A donor and its image at an impenetrable interface

Let r₁ and r₂ be the distances from z = −0.5 and z = 0.5 on the axis. An electron is kept to z > 0, with ψ = 0 on the boundary and H = −½∇² − 0.5/r₁ − 1/r₂ (its own image is neglected), in effective atomic units. Enclose E, the lowest level with L_z = 0, in the 3D continuum.

Bounds are rounded outwards (lower ones down, upper ones up), as are the least and greatest ratios before they are added. Gaps come from the printed numbers.

Removing the wall and merging the charges gives E ≥ −9/8. Dropping the image and moving the wall up to the nucleus instead gives E ≤ −1/8.

With ξ, η = (r₁ ± r₂) and ψ = f(ξ)g(η), 2r₁r₂(H − ε)ψ/ψ = α(ξ) + β(η), where
  αf = (1 − ξ²)f″ − 2ξf′ − (½εξ² + 1.5ξ)f,
  βg = (η² − 1)g″ + 2ηg′ + (½εη² − ½η)g.
For positive f and g that vanish at the wall, min α + min β ≥ 0 proves E ≥ ε, and max α + max β ≤ 0 proves E ≤ ε, since (H − ε)ψ/ψ then has one sign (Barta). Write ε = −p²/0.5. Put t = (ξ − 1)/(ξ + 1) in f and η = 1 − t in g, with derivatives in t from now on. The form f = e^(−pξ)(ξ + 1)^σ u(t), with σ = 0.75/p − 1, keeps α bounded. When a quotient's numerator and denominator are expanded in t^j(1 − t)^(n − j), it is a weighted mean of the ratios of their coefficients.

At p = 0.424:
  5618αu = −(5618t − 11236t² + 5618t³)u″ − (5618 − 12125.128t − 3021t²)u′ − (6972.454432 + 3321.125t)u,
  u = 4 + t,
  α = (−33507.817728 − 8131.826432t − 300.125t²)/[5618(4 + t)],
  with ratios −33507.817728/22472 ≈ −1.4911, −75147.461888/50562 ≈ −1.4862, −41939.76916/28090 ≈ −1.4930.
  βg = −(2t − t²)g″ − (2 − 2t)g′ − (0.679776 − 0.859552t + 0.179776t²)g, and a finite β needs g″(1) = 0,
  g = (1 − t)(91 − 9t + 4t² − t³ + t⁴) = 91 − 100t + 13t² − 5t³ + 2t⁴ − t⁵,
  β = (138.140384 − 19.662784t + 37.185312t² − 54.264032t³ + 27.741568t⁴ + 1.039328t⁵ − 0.179776t⁶)/(91 − 9t + 4t² − t³ + t⁴),
  with ratios 138.140384/91 ≈ 1.5180, 809.17952/537 ≈ 1.5069, 2010.977152/1324 ≈ 1.5189, 2660.657056/1745 ≈ 1.5247, 1963.539264/1297 ≈ 1.5139, 773/516 ≈ 1.4981, 130/86 ≈ 1.5116.
Since −1.494 + 1.498 > 0, E ≥ −0.35956.

At p = 0.419:
  175561αu = −(175561t − 351122t² + 175561t³)u″ − (175561 − 367984.236t − 101817t²)u′ − (224088.717279 + 109561t)u,
  u = 11 + 3t,
  α = (−2991658.890069 − 773484.443837t − 23232t²)/[175561(11 + 3t)],
  with ratios −2991658.890069/1931171 ≈ −1.5491, −6756802.223975/4389025 ≈ −1.5395, −3788375.333906/2457854 ≈ −1.5413.
  βg = −(2t − t²)g″ − (2 − 2t)g′ − (0.675561 − 0.851122t + 0.175561t²)g,
  g = (1 − t)(92 − 9t + 4t² − t³ + t⁴) = 92 − 101t + 13t² − 5t³ + 2t⁴ − t⁵,
  β = (139.848388 − 19.616727t + 37.486046t² − 54.339902t³ + 27.771073t⁴ + 1.026683t⁵ − 0.175561t⁶)/(92 − 9t + 4t² − t³ + t⁴),
  with ratios 139.848388/92 ≈ 1.5201, 819.473601/543 ≈ 1.5092, 2037.128231/1339 ≈ 1.5214, 2696.404772/1765 ≈ 1.5277, 1991.226193/1312 ≈ 1.5177, 784.5/522 ≈ 1.5029, 132/87 ≈ 1.5172.
Since −1.539 + 1.528 < 0, E ≤ −0.35112.

Polynomials fitted to flatten α and β do better, and are checked exactly. Numerical solutions guide the fits and each ε. The ranges are taken at ε ≈ E, and gaps are relative to the free level's binding 1/2 for charge 1.
degree | range of α | range of β | lower | upper | relative gap | seconds
2 | 1.7e-4 | 0.68 | −0.40 | −0.27 | 0.26 | 0.1
3 | 2.1e-5 | 0.12 | −0.364 | −0.343 | 0.042 | 0.1
4 | 3.0e-6 | 0.031 | −0.3579 | −0.3524 | 0.011 | 0.1
6 | 1.2e-7 | 0.0012 | −0.35538 | −0.35518 | 4.0e-4 | 0.1
8 | 7.5e-9 | 4.3e-5 | −0.3552877 | −0.3552803 | 1.5e-5 | 0.2
11 | 1.8e-10 | 2.8e-7 | −0.355284054 | −0.355284006 | 9.6e-8 | 0.2
α and β approach the separation constants −1.516 and 1.516 (uncertified).

Varying the nucleus's z:
nucleus's z | lower | upper
0.35 | −0.32334 | −0.32333
0.45 | −0.34368 | −0.34367
0.5 | −0.35529 | −0.35528
0.7 | −0.40782 | −0.40781